Frustrating spins 3/2 on a 5-site fragment of the triangular lattice

All 5 sites have spin s = 3/2. H = Σ J Sᵢ·Sⱼ over 5 bonds:
J = 2 on 1–3, 2–5
J = 1 on 1–4, 4–5
J = x on 3–4
As x rises from 0, bound the first point x* at which the ground state's total spin changes.

Bounds are rounded outwards (lower ones down, upper ones up), and the intercepts and slopes of the states' lines are rounded up. Percentages come from the printed bounds.

Write H = A + xB. For x ≤ 0, Lieb–Mattis applies to the sublattices {1,5} and {2,3,4}, of spins 2×3/2 = 3 and 3×3/2 = 9/2, so S = 3/2. Let E be the lowest energy with S = 3/2, and F that of the other 7 sectors. Certified diagonalization (<0.1 s) gives, at x = 0:
S | multiplets | energy ≥ | slope ⟨B⟩ ≤
1/2 | 20 | −16.615 | 1.050
3/2 | 34 | −18.222 | 2.003
5/2 | 36 | −15.325 | 2.077
7/2 | 30 | −11.541 | 2.079
9/2 | 20 | −6.646 | 2.156
The 3 sectors left out have energy ≥ −0.940.

Split B into solvable pieces:
  S₃·S₄ ≥ −(3/2)×(3/2 + 1) = −3.75
So B ≥ −3.75. By Weyl, F ≥ −16.615 − 3.75x while E's state at x = 0 gives E ≤ −18.221 + 2.003x, so x* ≥ 1.606/5.753 ≥ 0.279.

E and F are concave, so they lie above their chords and below their states' lines ⟨A⟩ + x⟨B⟩. The spin holds while one of E's lines is under F's chords, and has changed once one of F's lines is under E's chords. A coarse scan first finds the spin changed at x = 1, so start there.
x = 1: E ≥ −16.682 with line −16.681 + 0.001x, and F ≥ −16.988 (S = 1/2) with line −15.801 − 1.186x.
  −18.221 + 2.003x minus F's chord is −1.606 at 0 and 0.77 at 1, so x* ≥ 1×1.606/2.376 ≥ 0.67.
  −15.801 − 1.186x minus E's chord is 2.421 at 0 and −0.305 at 1, so x* ≤ 1×2.421/2.726 ≤ 0.89.
x = 0.8: E ≥ −16.817 with line −17.759 + 1.179x, and F ≥ −16.769 (S = 1/2) with line −15.967 − 1x.
  [0, 0.8] is safe: at worst, at 0.8, −16.815 < −16.769.
  −17.759 + 1.179x minus F's chord is −0.0468 at 0.8 and 0.408 at 1, so x* ≥ 0.8 + 0.2×0.0468/0.4548 ≥ 0.8205.
  −15.967 − 1x minus E's chord is 0.05 at 0.8 and −0.285 at 1, so x* ≤ 0.8 + 0.2×0.05/0.335 ≤ 0.8299.
x = 0.835: E ≥ −16.7772 with line −17.6491 + 1.0444x, and F ≥ −16.804 (S = 1/2) with line −15.9388 − 1.036x.
  −17.6491 + 1.0444x minus F's chord is −0.04458 at 0.8 and 0.026974 at 0.835, so x* ≥ 0.8 + 0.035×0.04458/0.071554 ≥ 0.8218.
  −15.9388 − 1.036x minus E's chord is 0.0494 at 0.8 and −0.02666 at 0.835, so x* ≤ 0.8 + 0.035×0.0494/0.07606 ≤ 0.8228.

So 0.8218 ≤ x* ≤ 0.8228. The width is 0.12% of the lower end, and Weyl's bound reached 34% of that end. To first order in x, S = 1/2 would cross at (−16.615 + 18.222)/(2.003 − 1.05) ≈ 1.69. Classical spins start to cant near 0.667. Further diagonalization finds a ground state with S = 1/2 at x = 0.825, 1 and 1.5; S = 3/2 at x = 2, 3, 5 and 10.